Random pinning in a harmonic diamond lattice: the zero-point energy

Atoms of mass 1 on the infinite diamond lattice have one displacement x each. A site has 4 neighbours. A bond costs ½K(x_i − x_j)², with K = 1, and each site has a tether 2x². Independently, with probability 1/2, each tether has its stiffness multiplied by 9.
Bound the quantum ground-state energy per atom, e, with ħ = 1.

Bounds and ranges, including those in percent, are rounded outwards (lower ends down, upper ends up). Gaps and other percentages come from the printed bounds.

Let ξ = 1 or 9 be the factor on a tether's stiffness, so that ξ_k = ⟨ξᵏ⟩ = 5, 41, 365, 3281. With D the force-constant matrix in mass-weighted coordinates, e = ½ tr √D per atom. This is 1.402755 to 1.402756 if every ξ = 1, and 3.161288 to 3.161289 if every ξ = 9. It is jointly concave in the ξ's and, as a trace norm, jointly convex in their square roots. By Jensen's inequality, the uniform crystal with ξ = 5 gives e ≤ 2.448, and that with ξ = 4 = ⟨√ξ⟩² gives e ≥ 2.233. Raising one ξ lowers D^(−1/2), and with it the slope of e in any other, so e is also concave in the probability. Two pure domains thus give e ≥ 1/2 × 1.402755 + 1/2 × 3.161288 ≥ 2.282.

At most μ₀ = 1 mode per atom can have ω > 0. The moments μ_k = tr Dᵏ per atom are sums over closed walks on the atoms. Staying has the weight (4 + 4ξ)/m, and stepping along a bond −K/m. Using one tether j times brings a factor ξ_j:
μ₁ = 4 + 4ξ₁ = 24
μ₂ = 20 + 32ξ₁ + 16ξ₂ = 836
μ₃ = 112 + 240ξ₁ + 192ξ₂ + 64ξ₃ = 32544
μ₄ = 668 + 1792ξ₁ + 1792ξ₂ + 128ξ₁² + 1024ξ₃ + 256ξ₄ = 1299996

Now 2e sums ω over the modes, and μ_k sums ω²ᵏ. By Hölder's inequality, e ≤ ½√(μ₀μ₁) ≤ 2.4495 and e ≥ ½√(μ₁³/μ₂) ≥ 2.0332. Polynomials that are nonnegative for ω ≥ 0 and have no odd power beyond ω, summed over the modes, do better:
(ω − 3)²(ω − 6)²(ω² + 18ω + 99) = ω⁶ − 108ω⁴ + 6075ω² − 26244ω + 32076 ≥ 0, so 52488e ≤ 32076μ₀ + 6075μ₁ − 108μ₂ + μ₃, or e ≤ 2.2888.
ω(ω − 3)²(ω − 6)²(11ω³ + 198ω² + 1251ω + 2916) = 11ω⁸ − 1026ω⁶ + 33291ω⁴ − 539460ω² + 944784ω ≥ 0, so 1889568e ≥ 539460μ₁ − 33291μ₂ + 1026μ₃ − 11μ₄, or e ≥ 2.2258.

Such polynomials with n double roots need the moments up to μ_2n, and the best roots are Gauss nodes. The moments are exact, from an expansion in the fluctuations of ξ with the listed number of terms.
n | μ_2n/μ_(2n−1) | terms | e ≥ | e ≤ | gap/upper bound | seconds from n − 1 to n
2 | 39.9 | 26 | 2.2736 | 2.2852 | 0.51% | 0.002
3 | 40.3 | 94 | 2.2808 | 2.2841 | 0.14% | 0.003
4 | 40.4 | 320 | 2.283472 | 2.283638 | 0.0073% | 0.004
5 | 40.5 | 1068 | 2.283579 | 2.283631 | 0.0023% | 0.006
6 | 40.6 | 3508 | 2.283623 | 2.283627 | 0.00018% | 0.02
In all, 2.283623 ≤ e ≤ 2.283627.

The random mixture lies 0.070% to 0.071% above two pure domains. At other probabilities, with n = 11:
probability | μ₁ | μ₂ | e ≥ | e ≤ | excess over domains
0.1 | 11.2 | 221.6 | 1.579195 | 1.579196 | 0.037% to 0.038%
0.25 | 16 | 452 | 1.843603 | 1.843604 | 0.065% to 0.066%
0.75 | 32 | 1220 | 2.722848 | 2.722849 | 0.043% to 0.044%
0.9 | 36.8 | 1450.4 | 2.986004 | 2.986005 | 0.019% to 0.020%